The spin of four strongly repelling electrons on an octagonal bipyramid

The 10 sites have one orbital each, and the 24 bonds are 1–2–…–9, 1–8, 1–9, 1–10, 2–9, 2–10, 3–9, 3–10, 4–9, 4–10, 5–9, 5–10, 6–9, 6–10, 7–9, 7–10 and 8–10. The Hamiltonian is H = −t Σ hᵢⱼ + U Σ nᵢ↑nᵢ↓, where hᵢⱼ = Σσ (c†ᵢσ cⱼσ + h.c.) hops along a bond. Here t = 1, so energies are in units of t.

This finite Hubbard model holds four electrons, and E(S) is its lowest energy with total spin S. Which spin does the ground state have at large U, and from which U on can that be proved?

Each U that suffices for the proof is rounded up, as are bounds marked ≤. Ratios come from the printed numbers.

The one-electron levels are −5.1231, −1.4142 (twice), 0 (three times), 1.4142 (twice), 2 and 3.1231. The fully polarized state fills the lowest four, for an energy of −7.9515 at any U. Let T be the hopping, P project on states with no doubly occupied site, and Q = 1 − P. At U = ∞ only PTP is left.

S | multiplets in P | in Q | lowest of T | lowest of PTP
0 | 420 | 405 | −13.0746 | −10.0717
1 | 630 | 360 | −13.0746 | −10.4654
2 | 210 | 0 | −7.9515 | −7.9515

The triplet wins at U = ∞, and since that state feels no repulsion, its energy E* ≈ −10.4654 is an upper bound at every U. For another spin, let γ be the height of PTP above E*, and κ the depth of T below E*, so that Q(H − E*)Q ≥ U − κ. With B = QTP, the Schur complement shows that this spin lies above E* once U > κ + ‖B(PTP − E*)⁻¹B†‖, and more crudely once U > κ + ‖B‖²/γ. For S = 0 the crude value is about 2.6092 + 32.84/0.3937. Keeping all of QHQ gives the exact U at which the spin passes E*. Each value is rounded up and verified (0.7 s in all), and covers every larger U. S = 2 has no states in Q, and stays above E*.

S | κ | γ | ‖B‖² | U that suffices: crude | with the resolvent | with all of QHQ
0 | 2.6092 | 0.3937 | 32.84 | 86.1 | 53 | 44.2

So the ground state is a triplet for every U ≥ 44.2. The crude test asks for 1.95 times that, and the resolvent for 1.20 times. The triplet's own energy is lower at finite U, and an upper bound found at one U holds for all smaller U. Using it in place of E* extends the proof a step at a time.

from U | E(1) ≤ | first other spin to reach it | proved down to U
44.2 | −10.8437 | 0 | 19.7
19.7 | −11.2059 | 0 | 11.5
11.5 | −11.5438 | 0 | 7.31
7.31 | −11.8589 | 0 | 4.85
4.85 | −12.1355 | 0 | 3.28
3.28 | −12.3682 | 0 | 2.24
2.24 | −12.5548 | 0 | 1.54
1.54 | −12.6981 | 0 | 1.06

Together these prove S = 1 for all U ≥ 1.06, where we stop. Uncertified values of E(S) − E*, for the spins that depend on U, are:

U | S = 0 | S = 1
1 | −2.251 | −2.355
2 | −1.963 | −2.137
5 | −1.370 | −1.651
10 | −0.838 | −1.174
20 | −0.368 | −0.732
50 | 0.041 | −0.339
100 | 0.208 | −0.178

Other electron numbers N < 10 go the same way, where no spin has over 2600 multiplets. Each other spin listed has no states in Q, and so stays above E* at every U.

N | E* | other S | κ | γ
2 | −8.9478 (S = 0) | 1 | −2.4105 | 2.4105
3 | −9.7714 (S = 1/2) | 3/2 | −1.8199 | 1.8199